Classical spins with compass terms on the square bilayer, with J₁, K₁, J₁′ and J₂′

The infinite square bilayer consists of the integer points (x, y, z) with z = 0 or 1, with metric R² = x² + y² + z². Each site has a classical unit vector S in three dimensions, and each pair of class 1 has the energy J₁ S·S′ + K₁(n·S)(n·S′), each pair of class 1′ has the energy J₁′ S·S′ and each pair of class 2′ has the energy J₂′ S·S′. For the separation (x, y, z) from S to S′, n is the shortest integer vector along it.

class | R² | example | pairs per site
1 | 1 | (0,0,0) to (1,0,0), Δz = 0 | 2
1′ | 1 | (0,0,0) to (0,0,1), Δz = ±1 | 1/2
2′ | 2 | (0,0,0) to (1,1,0), Δz = 0 | 2

Bound the ground-state energy per site, E₀, for (J₁, K₁, J₁′, J₂′) = (1, −4, −2, −1), (−2, 6, 2, 1), (−4, 2, −2, −1) and (6, −3, 1, 1).

Lower bounds given as decimals are rounded down. Gaps come from the printed bounds.

The Luttinger–Tisza method relaxes |S| = 1 on every site to ⟨|S|²⟩ = 1 on average. The energy is then a quadratic form in Fourier modes, so E₀ ≥ min λ(k), where λ is the lowest eigenvalue of Λ = ½ Σ M e^(ik·r), summed over the separations r from one sublattice to another, with M the matrix of a bond S·MS′. Here k·r = ux + vy, and the sublattices are those of (0,0,0) and (0,0,1). The nonzero upper entries are
Λ(1x,1x) = Λ(2x,2x) = J₁(cos u + cos v) + K₁ cos u + 2J₂′ cos u cos v
Λ(1x,2x) = Λ(1y,2y) = Λ(1z,2z) = (1/2)J₁′
Λ(1y,1y) = Λ(2y,2y) = J₁(cos u + cos v) + K₁ cos v + 2J₂′ cos u cos v
Λ(1z,1z) = Λ(2z,2z) = J₁(cos u + cos v) + 2J₂′ cos u cos v

Symmetric points of the zone, with some exact eigenvalues, are:
k₁ = (0°, 0°): (4J₁ − J₁′ + 4J₂′)/2, (4J₁ + 2K₁ − J₁′ + 4J₂′)/2 (×2), (4J₁ + J₁′ + 4J₂′)/2, (4J₁ + 2K₁ + J₁′ + 4J₂′)/2 (×2)
k₂ = (180°, 0°): (−2K₁ − J₁′ − 4J₂′)/2, (−J₁′ − 4J₂′)/2, (J₁′ − 2K₁ − 4J₂′)/2, (2K₁ − J₁′ − 4J₂′)/2, (J₁′ − 4J₂′)/2, (2K₁ + J₁′ − 4J₂′)/2
k₃ = (180°, 180°): (4J₂′ − 4J₁ − 2K₁ − J₁′)/2 (×2), (4J₂′ − 4J₁ − J₁′)/2, (J₁′ + 4J₂′ − 4J₁ − 2K₁)/2 (×2), (J₁′ + 4J₂′ − 4J₁)/2

For (1, −4, −2, −1), the largest singular value of M is 3 in class 1, 2 in class 1′ and 1 in class 2′, so term by term E₀ ≥ −2·3 − (1/2)·2 − 2·1 = −9.
In floating point, λ = −5, −3, −5 at the symmetric points. The least found is −5, at k₁ and k₃. A grid of N steps along each reciprocal period misses at most B(2π/N)²/8, where B sums bounds on Λ's second derivatives in those phases. With B = 10, the grids N = 8, 64, 8192 (refined only where needed, in interval arithmetic) each have the least λ = −5, and so prove E₀ ≥ −5.78, −5.013, −5.0001, in 0.1 s.
Parallel spins along (1,0,0) have energies per site, coupling by coupling, of (2, −4, −1, −2) and E = −5. So −5.0001 ≤ E₀ ≤ −5. Relative to the size of the upper bound, the gaps were 80% (terms) and 0.0020% (Luttinger–Tisza, all from the grid and rounding).

For (−2, 6, 2, 1), the largest singular value of M is 4 in class 1, 2 in class 1′ and 1 in class 2′, so term by term E₀ ≥ −2·4 − (1/2)·2 − 2·1 = −11.
Here λ = −3, −9, −1 at the symmetric points. The least found is −9, at k₂. With B = 12, the grids N = 8, 64, 8192 each have the least λ = −9, and so prove E₀ ≥ −9.93, −9.015, −9.0001.
Collinear spins with periods (1,0,0), (0,2,0), pointing along [0,−1,0] at (0,0,0), (0,1,1); [0,1,0] at (0,1,0), (0,0,1), have energies (0, −6, −1, −2) and E = −9. So −9.0001 ≤ E₀ ≤ −9. The gaps were 22% (terms) and 0.0011% (Luttinger–Tisza, all from the grid and rounding).

For (−4, 2, −2, −1), the largest singular value of M is 4 in class 1, 2 in class 1′ and 1 in class 2′, so term by term E₀ ≥ −2·4 − (1/2)·2 − 2·1 = −11.
Here λ = −11, −1, 3 at the symmetric points. The least found is −11, at k₁.
Parallel spins along (0,0,−1) have energies (−8, 0, −1, −2) and E = −11. So E₀ = −11.

For (6, −3, 1, 1), the largest singular value of M is 6 in class 1, 1 in class 1′ and 1 in class 2′, so term by term E₀ ≥ −2·6 − (1/2)·1 − 2·1 = −29/2.
Here λ = 21/2, −11/2, −21/2 at the symmetric points. The least found is −21/2, at k₃. With B = 16, the grids N = 8, 64, 8192 each have the least λ = −21/2, and so prove E₀ ≥ −11.8, −10.520, −10.5001.
Collinear spins with periods (1,1,0), (1,−1,0), pointing along [0,0,−1] at (0,0,0), (1,0,1); [0,0,1] at (1,0,0), (0,0,1), have energies (−12, 0, −1/2, 2) and E = −21/2. So −10.5001 ≤ E₀ ≤ −21/2. The gaps were 38% (terms) and 0.00095% (Luttinger–Tisza, all from the grid and rounding).